Saturation field of competing exchange on the line graph of the kagome lattice, J = (1, 1, −3)

Spins 1/2 sit on the infinite line graph of the kagome lattice (a site on each of its bonds, with two sites joined if those bonds meet). Its 2D cell has six sites (A1 to A6), and A2(0,1) is A2 shifted by (0,1) cells. Each cell's 18 bonds form three symmetry classes:
class 1, J₁ = 1: A1–A3, A1–A5, A2–A4, A2–A6, A3–A5, A4–A6 (making triangles)
class 2, J₂ = 1: A1–A2, A1–A2(0,1), A3–A4, A3–A4(1,0), A5–A6(1,0), A5–A6(0,1) (making chains)
class 3, J₃ = −3: A1–A4, A1–A6(0,1), A2–A3, A2–A5(0,−1), A3–A6(1,0), A4–A5(−1,0) (making hexagons)
H = Σ J Sᵢ·Sⱼ − h Σ Sᶻᵢ counts each bond once, with ħ = 1. Bound h*, the least h at which the fully polarized state is a ground state.

Bounds are rounded outwards (lower ones down, upper ones up), and a tiny safety margin can shift even round values. Gaps come from the printed bounds.

Let p₁, p₂, p₃ average the singlet projector Π = 1/4 − S·S by class, and n average ν = 1/2 − Sᶻ. A cell's energy exceeds the polarized state's by −6p₁ − 6p₂ + 18p₃ + 6hn. Since 0 ≤ Πᵢⱼ ≤ νᵢ + νⱼ, and the antiferromagnetic couplings sum to 4 at A1, h* ≤ 4.

Give a magnon, or one flipped spin, the amplitudes u = 5, −5, −7, 7, 5, −5 on A1, A2, A3, A4, A5, A6, changing sign with each step along the second axis. A bond's Π is then (Δu)²/2, and by class Σ(Δu)² is 4 × 12² = 576, 2 × 10² + 2 × 14² = 592 and 4 × 2² = 16. So h* ≥ (576 + 592 − 3 × 16)/(2 × 198) = 280/99 > 2.828.

This optimized state lies below the polarized one for h under its entry, by interval arithmetic.
state | h* ≥
one magnon, with Bloch phases (120°, −120°) per cell | 2.999
A search for compact bound states of two, three or four magnons found none that beats one magnon.

Spread the coefficients of −6p₁ − 6p₂ + 18p₃ + 6hn over a cluster to make an operator W, perhaps with added terms whose weights cancel over equivalent places. If W ≥ 0, then summing its symmetry copies shows that no state lies below the polarized one, so h* ≤ h. Here is one of 24 clusters tried with tuned weights, the best trade-off of bound and simplicity in its size range:
I, A1 with two of its six neighbours and two further sites: A1, A3, A5, A4(1,0), A6(1,0)
The table has the best h at which a search by Newton's method certified each, to 0.001, with the number of free weights in brackets.
cluster | sites | equal weights | tuned weights | added pair terms | added three-site terms | gap relative to 2.999 | seconds
I | 5 | 4.073 | 3.007 (4) | 3.001 (8) | 3.001 (13) | 0.067% | 0.3

At h = 3.01, number the sites of I from 1 to 5 and share out these weights evenly:
Π, class 1, total −6: −7.81 over 1–2, 1–3; −0.75 over 2–3; 2.56 over 4–5
Π, class 2, total −6: −6 over 2–4, 3–5
Π, class 3, total 18: 18 over 2–5, 3–4
ν, total 18.06: 5.75 over 1; 11.42 over 2, 3; 0.89 over 4, 5
With 1 to 5 flipped spins, W's lowest levels are 0.0031, 0.0044, 2.9, 7.1, 18. Interval Cholesky factorization proves W ≥ 0.0031 outside the polarized state, where it vanishes, so h* ≤ 3.01. The table's 3.007 comes from a separate certificate at that h, with the weights tuned to seven decimals.

The best upper bound is the table's entry for I with added pair terms, whose certificate isn't printed. So 2.999 ≤ h* ≤ 3.001. The two sides are only 0.002 apart.